The 0–0 Franck–Condon factor for ¹⁹F₂ → ¹⁹F₂⁺

In the photoionization of ¹⁹F₂, each electronic state has a vibrational Hamiltonian H = −B d²/dρ² + V on ρ = r/rₑ > 0, where r is the bond length and z = 1 − 1/ρ. In cm⁻¹, for the reduced mass 9.4992 u, without rotation or electron spin:

¹⁹F₂ (¹Σ⁺): rₑ = 1.417 Å, B = 0.8838, V = 240600z² − 353000z³ − 682000z⁴ − 221000z⁵ + 8600000z⁶, fitted to CCSD(T)/def2-TZVPP energies from 1.20 to 1.74 Å.
¹⁹F₂⁺ (²Π): rₑ = 1.312 Å, B = 1.031, V = 305400z² − 308000z³ − 375000z⁴ − 303000z⁵ + 5600000z⁶, fitted to CCSD(T)/def2-TZVPP energies from 1.11 to 1.61 Å.

Outside those ranges each V is only made to keep a single well. These rounded numbers define the problem. Use energy bounds to enclose q, the squared overlap in r of the two exact ground states. All claims are about this model, not about experiment.

Bounds, including any figure marked "at least", are rounded outwards (lower ones down, upper ones up), with Eckart's ε − L and α rounded up, and β − L down. Percentages, ratios and ⟨V⟩ (as ε less the kinetic energy) come from the printed numbers, but ε − L for several functions does not.

If a trial state has energy ε, and L ≤ E₀ and ε < β ≤ E₁, then Eckart's inequality limits its angle α from the ground state: sin²α ≤ (ε − L)/(β − L), in radians. A better L is Temple's, ε − σ²/(β − ε), where σ² is the energy variance. Kratzer's potential D(z − η)² supplies a first L, and β, through its levels D(1 − η)²(1 − g/n²), with g = D/B and n = v + ½ + √(g + ¼).

For ¹⁹F₂, V ≥ 137000(z − 0.00083)² − 0.22 (g = 155010) gives L = 346, and V ≥ 138000(z − 0.002)² − 2 gives β = 1035.8. The state ρ^516.1 exp(−514ρ) has kinetic energy 0.8838·514²/1031.2 = 226.43 and ⟨V⟩ ≈ 230.74, so ε ≤ 457.17. Then sin²α ≤ 112/689.8, and α ≤ 0.415. Its energy variance is 687.9, so Temple's bound is L = 455.97, which gives sin²α ≤ 1.20/579.8 and α ≤ 0.0456. On a grid, uncertified, α = 0.0099.

For ¹⁹F₂⁺, V ≥ 217000(z − 0.00041)² − 0.2 (g = 210480) gives L = 471.8, and V ≥ 218000(z − 0.002)² − 4 gives β = 1405. The state ρ^541.76 exp(−540ρ) has kinetic energy 1.031·540²/1082.52 = 277.722 and ⟨V⟩ ≈ 280.891, so ε ≤ 558.613. Then sin²α ≤ 86.9/933.2, and α ≤ 0.311. Its energy variance is 457.8, so Temple's bound is L = 558.071, which gives sin²α ≤ 0.542/846.9 and α ≤ 0.0254. On a grid, uncertified, α = 0.0064.

In r the trial states decay as exp(−362.73818r) and exp(−411.58537r), and peak at 1.4228 and 1.3163 Å. With I(n, k) = Γ(n)/kⁿ their overlap is

I(1058.86, 774.32355)/√(I(1033.2, 725.47636)·I(1084.52, 823.17074)) ≈ 0.44874 ≈ cos 1.10544.

Angles between states obey the triangle inequality, so with Temple's bounds the exact states are 1.10544 ± 0.071 apart, and 0.14 ≤ q ≤ 0.27. The table's later rows mix in neighbouring powers of ρ, equally on both sides, and θ is the angle between the two trial states.

functions | L from | ε − L of ¹⁹F₂ | α of ¹⁹F₂ | ε − L of ¹⁹F₂⁺ | α of ¹⁹F₂⁺ | θ | q | width/0.20094 | time
1 | Kratzer | 112 | 0.415 | 86.9 | 0.311 | 1.1054 | [0.00, 0.87] | 433% | –
1 | Temple | 1.20 | 0.0456 | 0.542 | 0.0254 | 1.10544 | [0.14, 0.27] | 65% | 7 ms
3 | Temple | 1.18 | 0.0452 | 0.531 | 0.0251 | 1.10636 | [0.14, 0.26] | 60% | 10 ms
5 | Temple | 0.00172 | 0.00173 | 0.000278 | 0.000574 | 1.106076 | [0.1990, 0.2028] | 1.9% | 10 ms
7 | Temple | 0.000298 | 0.000718 | 2.28×10⁻⁵ | 0.000165 | 1.1060622 | [0.2001, 0.2016] | 0.75% | 20 ms
9 | Temple | 3.15×10⁻⁶ | 7.38×10⁻⁵ | 1.14×10⁻⁷ | 1.17×10⁻⁵ | 1.10606044 | [0.20080, 0.20094] | 0.070% | 30 ms

Three functions gain almost nothing over one. From 1 to 9 functions the sum of Temple's two gaps shrinks 530000-fold, but that of the angles, which go as their square roots, only 830-fold. In the last row ¹⁹F₂ contributes 86% of the total. Harmonic states exp(−a(r − rₑ)²/2), with a₁ = 259.855 and a₂ = 316.182 Å⁻² and centres 0.105 Å apart, would give q = [2√(a₁a₂)/(a₁ + a₂)]·exp(−0.105²a₁a₂/(a₁ + a₂)) ≈ 0.20653, too high by at least 0.0055. In the Franck–Condon approximation, at least 79.9% of the transitions leave ¹⁹F₂⁺ vibrationally excited. The nine functions put the zero-point energies in [456.90705, 456.90706] and [558.47661, 558.47662], so it changes by an amount in [101.5695, 101.5696] cm⁻¹.

Gaps and ratios use the printed bounds unless stated. Intermediate decimals and uncertified values are each rounded from full precision.